Moment hierarchy for the spin-1/2 Heisenberg model on a 1/12-depleted triangular lattice, J = (0.8, 1, 1, 1)

Spins 1/2 sit on an infinite triangular lattice with 1/12 of its sites removed. Its 2D cell has eleven sites (A1 to A3, B1, B2, C1 to C6), and C4(1,−1) is C4 shifted by (1,−1) cells. Each cell's 30 bonds form four symmetry classes:
class 1, J₁ = 0.8: A1–C1, A1–C2, A1–C4(1,−1), A1–C5(0,−1), A2–C2, A2–C3, A2–C4, A2–C6(−1,0), A3–C1, A3–C3, A3–C5, A3–C6 (making a connected net)
class 2, J₂ = 1: C1–C4(1,−1), C1–C6, C2–C5(0,−1), C2–C6(−1,0), C3–C4, C3–C5 (making hexagons)
class 3, J₃ = 1: A1–B1, A1–B2(0,−1), A2–B1, A2–B2(−1,0), A3–B1, A3–B2 (making a connected net)
class 4, J₄ = 1: B1–C1, B1–C2, B1–C3, B2–C4(1,0), B2–C5, B2–C6 (making three-arm stars)
H = Σ J Sᵢ·Sⱼ counts each bond once, with ħ = 1. Bound the ground-state energy per site, e.

Bounds and proved ranges are rounded outwards (lower ends down, upper ends up). Gaps and percentages come from the printed numbers.

Let c₁, c₂, c₃, c₄ be the means of ⟨S·S⟩ over each class. Then e = (48/55)c₁ + (6/11)c₂ + (6/11)c₃ + (6/11)c₄. Squares give a first bound. Their four-spin terms cancel by S×S = iS, and an unbonded pair is given its extreme S·S.
Let S be A1's spin, and L₁ the sum over C1, C2, C4(1,−1), C5(0,−1) and L₃ the sum over B1, B2(0,−1). For U = −2.7 S − 0.4 L₁ − 0.5 L₃ + iS×(0.8 L₁ + L₃) and V = 1.3 + S·(0.8 L₁ + L₃),
  0 ≤ U†·U + V² = 7.1575 + 7.28 S·L₁ + 8.7 S·L₃ + 0.64 L₁² + 1.6 L₁·L₃ + L₃².
On average S·L₁ = 4c₁, S·L₃ = 2c₃, L₁² ≤ 5 + 4c₂, L₁·L₃ ≤ 1 + 4c₄ and L₃² ≤ 2, so 29.12 c₁ + 2.56 c₂ + 17.4 c₃ + 6.4 c₄ ≥ −13.9575.
Let S be B1's spin, and L₃ the sum over A1, A2, A3 and L₄ the sum over C1, C2, C3. For U = −2.7 S − 0.5 L₃ − 0.3 L₄ + iS×(L₃ + 0.7 L₄) and V = 1.3 + S·(L₃ + 0.7 L₄),
  0 ≤ U†·U + V² = 7.1575 + 8.7 S·L₃ + 6.31 S·L₄ + L₃² + 1.35 L₃·L₄ + 0.4575 L₄².
On average S·L₃ = 3c₃, S·L₄ = 3c₄, L₃² ≤ 3.75, L₃·L₄ ≤ 0.75 + 6c₁ and L₄² ≤ 3.75, so 8.1 c₁ + 26.1 c₃ + 18.93 c₄ ≥ −13.635625.
Let S be C1's spin, and L₁ the sum over A1, A3, L₂ the sum over C4(1,−1), C6 and L₄ the spin of B1. For U = −2.7 S − 0.5 L₁ − 0.5 L₂ − 0.5 L₄ + iS×(L₁ + L₂ + L₄) and V = 1.3 + S·(L₁ + L₂ + L₄),
  0 ≤ U†·U + V² = 7.1575 + 8.7 S·L₁ + 8.7 S·L₂ + 8.7 S·L₄ + L₁² + 2L₁·L₂ + 2L₁·L₄ + L₂² + 2L₂·L₄ + L₄².
On average S·L₁ = 2c₁, S·L₂ = 2c₂, S·L₄ = c₄, L₁² ≤ 2, L₁·L₂ ≤ 0.5 + 2c₁, L₁·L₄ = 2c₃, L₂² ≤ 2, L₂·L₄ ≤ 0.5 and L₄² = 0.75, so 21.4 c₁ + 17.4 c₂ + 4c₃ + 8.7 c₄ ≥ −13.9075.
Multiplying by 0.003446, 0.01387 and 0.03084 and adding gives e ≥ −0.66614 + R, with the remainder R = 0.00006 c₁ + 0.00002 c₂ + 0.00013 c₃ − 0.00747 c₄ (rounded away from zero). Since c₁ ≥ −3/4, c₂ ≥ −3/4, c₃ ≥ −3/4 and c₄ ≤ 1/4, R ≥ −0.00203. So e ≥ −0.6682.

Any state bounds e from above. These repeat a unit along the given cell vectors, perhaps with commuting or disjoint gates on top, so that interval arithmetic can evaluate them on the infinite lattice.
optimized unit | repeated by | e ≤
eleven unentangled spins | (1,0) (0,1) | −0.3415
eleven spins with 30 commuting gates exp(−iθSᶻSᶻ), one a bond, in local axes | (1,0) (0,1) | −0.4685
one 12-site and one 10-site cluster | (1,0) (1,−2) | −0.4509
one 11-site cluster joined by two 4-site gates | (1,0) (0,1) | −0.4898

The matrix ⟨P†Q⟩ over any list of operators is positive semidefinite in every state. A ground state averaged over symmetries keeps its energy, so entries can be equated under translations and 12 point operations, and many vanish or coincide by spin symmetries and time reversal. Optimizing over the remaining entries, or moments, is a semidefinite program, whose dual certificate is verified in interval arithmetic. Lists are centred on A1, B1 and C1, with 1 included, and reach is the sum of an operator's sites' distances from the centre, in bonds. For example, with A1, C1, B1 as sites 0 to 2, the matrix's real part, summed over components, includes
P \ Q | S₀ | S₁ | S₂ | iS₀×S₁ | iS₀×S₂
S₀ | 3/4 | c₁ | c₃ | −c₁ | −c₃
S₁ | c₁ | 3/4 | c₄ | c₁ | 0
S₂ | c₃ | c₄ | 3/4 | 0 | c₃
iS₀×S₁ | −c₁ | c₁ | 0 | 3/8 − (1/2)c₁ | (1/2)c₄
iS₀×S₂ | −c₃ | 0 | c₃ | (1/2)c₄ | 3/8 − (1/2)c₃

rung | operators added (how many at each centre) | moments | e ≥ | relative gap to −0.4898 | uncertified c₁, c₂, c₃, c₄ | seconds
1 | Sᵢ to reach 1 (7+7+6) | 12 | −1.0248 | 109% | −0.15, −0.69, −0.47, −0.47 | <0.1
2 | Sᵢ to reach 3 (33+31+33) | 69 | −1.0248 | 109% | −0.15, −0.69, −0.47, −0.47 | <0.1
3 | Sᵢ·Sⱼ on bonds to reach 4 (34+33+34) | 199 | −0.7168 | 46% | −0.11, −0.53, −0.39, −0.22 | <0.1
4 | Sᵢ×Sⱼ on bonds to reach 4 (34+33+34) | 454 | −0.5749 | 17% | −0.12, −0.38, −0.29, −0.19 | 0.2
5 | rank-2 SᵢSⱼ on bonds to reach 4 (34+33+34) | 454 | −0.5749 | 17% | −0.12, −0.38, −0.29, −0.19 | 0.2
6 | products of spins two steps apart to reach 2 (57+54+51) | 999 | −0.5637 | 15% | −0.13, −0.37, −0.29, −0.16 | 0.9
7 | three-spin products to reach 2 (60+60+40) | 1227 | −0.5559 | 13% | −0.11, −0.38, −0.30, −0.16 | 1
8 | Sᵢ·Sⱼ on bonds to reach 7 (108+102+107); Sᵢ×Sⱼ on bonds to reach 6 (72+66+73); rank-2 SᵢSⱼ on bonds to reach 6 (72+66+73); products of spins two steps apart to reach 3 (117+108+99); three-spin products to reach 3 (140+144+112) | 4299 | −0.5420 | 11% | −0.10, −0.37, −0.29, −0.16 | 30
Rank 2 is the symmetric traceless part of the tensor product, and pairs two steps apart get all three products. Three-spin products live on connected triples, as Sᵢ(Sⱼ·Sₖ) and Sᵢ·(Sⱼ×Sₖ). The levels of a two-arm star require 2c₂ ≥ −1, but rungs 1, 2 and 3 have −1.38, −1.38 and −1.06. Rung 4 has −0.76.

Starting from rung 7's −0.5559, each group of operators is either dropped or extended by one shell, and the extensions' gains were used to choose rung 8:
operators | e ≥ if dropped | next reach (how many) | moments | e ≥ if extended
Sᵢ | −0.5668 | 4 (55+52+55) | 1829 | −0.5552
Sᵢ·Sⱼ on bonds | −0.5567 | 5 (58+54+59) | 1502 | −0.5532
Sᵢ×Sⱼ on bonds | −0.5642 | 5 (58+54+59) | 1774 | −0.5504
rank-2 SᵢSⱼ on bonds | −0.5559 | 5 (58+54+59) | 2049 | −0.5559
products of spins two steps apart | −0.5626 | 3 (117+108+99) | 1798 | −0.5541
three-spin products | −0.5637 | 3 (140+144+112) | 1930 | −0.5476
Dropping Sᵢ costs most, 0.0109 or 16% of that rung's gap. Of the extensions that were run, that of three-spin products gains most, 0.0083 or 13% of that rung's gap. Adding Sᵢ·Sⱼ on bonds gained 0.308 at first, but only 0.0008 of that is lost by dropping them now.

Rung 8 raises the −0.6682 worked out above to −0.5420, with a separate certificate that isn't printed. So −0.5420 ≤ e ≤ −0.4898, which is 0.1483 to 0.2005 below the unentangled state's −0.3415. Diagonalizing 11 sites with periods (1,0) (0,1) gives an uncertified −0.5450, which the lower bound rules out for the infinite lattice. Minimizing and maximizing a mean under rung 7 and e ≤ −0.4898 bounds it too.
symmetry-averaged mean | rung 8, uncertified | best trial state | proved range
c₁ | −0.104 | −0.071 | −0.260 to 0.048
c₂ | −0.375 | −0.356 | −0.468 to −0.119
c₃ | −0.288 | −0.254 | not run
c₄ | −0.165 | −0.175 | −0.392 to 0.084
S·S on A1–A2 (2 steps) | 0.189 | not run | ≥ −0.226
S·S on A1–C3 (2 steps) | 0.006 | not run | −0.277 to 0.241
S·S on A1–B2 (3 steps) | −0.126 | not run | ≥ −0.414
S·S on A1–C4 (3 steps) | −0.088 | not run | not run
S·S on A1–A1(1,0) (4 steps) | 0.182 | not run | not run

At other values of the spin S, rung 7 and a state with commuting gates, its repeating unit and angles chosen afresh for each row, give these bounds, beside the rung's uncertified means, all divided by S²:
S | e/S² ≥ | e/S² ≤ | relative gap | c₁ | c₂ | c₃ | c₄ | S·S on A1–A2
1 | −1.7757 | −1.6119 | 10% | −0.34 | −1.19 | −0.87 | −0.65 | 0.84
3/2 | −1.6299 | −1.5285 | 6.6% | −0.29 | −1.09 | −0.78 | −0.65 | 0.89
2 | −1.5600 | −1.4873 | 4.9% | −0.27 | −1.04 | −0.74 | −0.65 | 0.92
5/2 | −1.5191 | −1.4628 | 3.8% | −0.25 | −1.02 | −0.72 | −0.65 | 0.94
3 | −1.4924 | −1.4466 | 3.2% | −0.24 | −1.00 | −0.70 | −0.65 | 0.95